Weighted Anderson clusters for a spin-½ Heisenberg strip with five sites and two triangles per cell

Each cell n ∈ ℤ has spins aₙ, bₙ, cₙ, dₙ and fₙ of length ½ (ħ = 1), and

H = Σₙ [aₙ·bₙ + bₙ·cₙ + aₙ·cₙ + bₙ·dₙ + bₙ·fₙ + cₙ·aₙ₊₁ + dₙ·fₙ].

Bound the ground-state energy per cell, e, by sharing each coupling among its copies in a finite cluster, equally and then optimally.

Gaps come from the printed, rounded bounds.

If the translates of K add up to H, then e is at least K's lowest level. All bounds are verified and rounded outwards. On the consecutive sites a₁, b₁, c₁, d₁, f₁, a₂ (written a₁…a₂), equal shares give

K = a₁·b₁ + b₁·c₁ + a₁·c₁ + b₁·d₁ + b₁·f₁ + c₁·a₂ + d₁·f₁.

The sectors of K begin at −2.25 for total spin 0 (5 multiplets), −1.879 for 1 (9), −0.804 for 2 (5) and 1.75 for 3 (1). So e ≥ −2.25.

On a₁…b₂, equal shares give

K = (1/2) (a₁·b₁ + a₂·b₂) + b₁·c₁ + a₁·c₁ + b₁·d₁ + b₁·f₁ + c₁·a₂ + d₁·f₁.

The sectors of K begin at −2.1474 for total spin ½ (14 multiplets), −1.780 for 3/2 (14), −0.623 for 5/2 (6) and 1.75 for 7/2 (1). The lowest is a root of 64λ³ + 240λ² + 244λ + 51. So e ≥ −2.148.

The lowest multiplet has ⟨a₁·b₁⟩ = 0.25 and ⟨a₂·b₂⟩ = −0.63. To first order, moving part of a positive coupling to a copy with a higher mean raises the level. Optimizing and rounding gives

K = 0.65 a₁·b₁ + 0.35 a₂·b₂ + b₁·c₁ + a₁·c₁ + b₁·d₁ + b₁·f₁ + c₁·a₂ + d₁·f₁.

The sectors of K begin at −2.0183 for total spin ½, −1.794 for 3/2, −0.662 for 5/2 and 1.75 for 7/2. The lowest is a root of 320λ³ + 1152λ² + 1136λ + 231. So e ≥ −2.019. This cluster's −2.017 in the table below uses the shares before rounding.

Matrix-product states of bond dimension χ give e ≤ −1.62499 (χ = 2), −1.930 (χ = 4), −1.958 (χ = 8) and −1.960 (χ = 16 to 48). For 13 of the 33 clusters tried, picked by their results, the table has the lower bound with equal shares, that level's total spin, and the bound with optimized shares. A gap is the distance to −1.960 as a fraction of |e| ≈ 1.960.

cluster | spins | states | equal shares | total spin | gap | optimized | gap | time
a₁…a₂ | 6 | 64 | −2.25 | 0 | 15% | −2.25 | 15% | 0.01 s
a₁…b₂ | 7 | 128 | −2.148 | ½ | 9.6% | −2.017 | 2.9% | 0.01 s
a₁…c₂ | 8 | 256 | −2.25 | 0 | 15% | −2.017 | 2.9% | 0.02 s
b₁…d₂ | 8 | 256 | −2.538 | 0 | 29% | −2.017 | 2.9% | 0.03 s
c₁…f₂ | 8 | 256 | −2.379 | 1 | 21% | −2.25 | 15% | 0.01 s
d₁…a₃ | 8 | 256 | −2.379 | 1 | 21% | −2.25 | 15% | 0.01 s
f₁…b₃ | 8 | 256 | −2.148 | degenerate | 9.6% | −2.017 | 2.9% | 0.01 s
b₁…f₂ | 9 | 512 | −2.148 | ½ | 9.6% | −2.017 | 2.9% | 0.02 s
a₁…f₂ | 10 | 1024 | −2.25001 | 0 | 15% | −2.017 | 2.9% | 0.03 s
a₁…a₃ | 11 | 2048 | −2.060 | ½ | 5.1% | −1.989 | 1.5% | 0.09 s
a₁…b₃ | 12 | 4096 | −2.085 | 0 | 6.4% | −1.987 | 1.4% | 0.1 s
a₁…c₃ | 13 | 8192 | −2.093 | ½ | 6.8% | −1.980 | 1.0% | 0.3 s
f₁…c₄ | 14 | 16384 | −2.093 | degenerate | 6.8% | −1.980 | 1.0% | 1 s

So −1.980 ≤ e ≤ −1.960. The lower bound comes from the row a₁…c₃, whose shares are listed below. Optimized, a₁…b₂ already beats the −2.060 of eleven spins with equal shares. The cluster c₁…f₂, which cuts b₁·c₁, a₁·c₁, b₁·d₁, b₁·f₁ on the left and c₂·a₃ on the right, leaves an optimized gap of 0.290, which is 5.1 times the 0.057 of b₁…d₂, which cuts a₁·b₁, a₁·c₁ on the left and b₂·f₂, c₂·a₃, d₂·f₂ on the right.

On a₁…c₃, the rounded shares below, listed from left to right, prove e ≥ −1.980. At the optimum, some state of the lowest level gives all copies of a term one mean. The means are uncertified.

term | copies' means at equal shares | new shares | common mean at the optimum | trial state
aₙ·bₙ | −0.75, −0.22, 0.00 | 0.13, 0.58, 0.29 | −0.349 | −0.344
bₙ·cₙ | 0.00, −0.22, −0.75 | 0.29, 0.58, 0.13 | −0.349 | −0.344
aₙ·cₙ | 0.00, −0.06, 0.00 | 0.22, 0.56, 0.22 | 0.014 | 0.013
bₙ·dₙ | 0.00, 0.00 | 0.44, 0.56 | 0.000 | 0.000
bₙ·fₙ | 0.00, 0.00 | 0.44, 0.56 | 0.000 | 0.000
cₙ·aₙ₊₁ | −0.68, −0.68 | 0.5, 0.5 | −0.545 | −0.536
dₙ·fₙ | −0.75, −0.75 | 0.5, 0.5 | −0.750 | −0.750

Periodic rings have the uncertified energies per cell −2.0160 for 2 cells (below [−1.980, −1.960]) and −1.9373 for 3 (above).

With coupling J on dₙ·fₙ, the cluster a₁…b₂ has these rounded best shares. The upper bounds use χ ≤ 16.

J | equal-share bound | shares of aₙ·bₙ | e ≥ | e ≤
0.25 | −2.261 | 1, 0 | −2.067 | −1.940
0.5 | −2.198 | 1, 0 | −2.004 | −1.877
1.5 | −2.523 | 0.65, 0.35 | −2.394 | −2.335
2 | −2.898 | 0.65, 0.35 | −2.769 | −2.710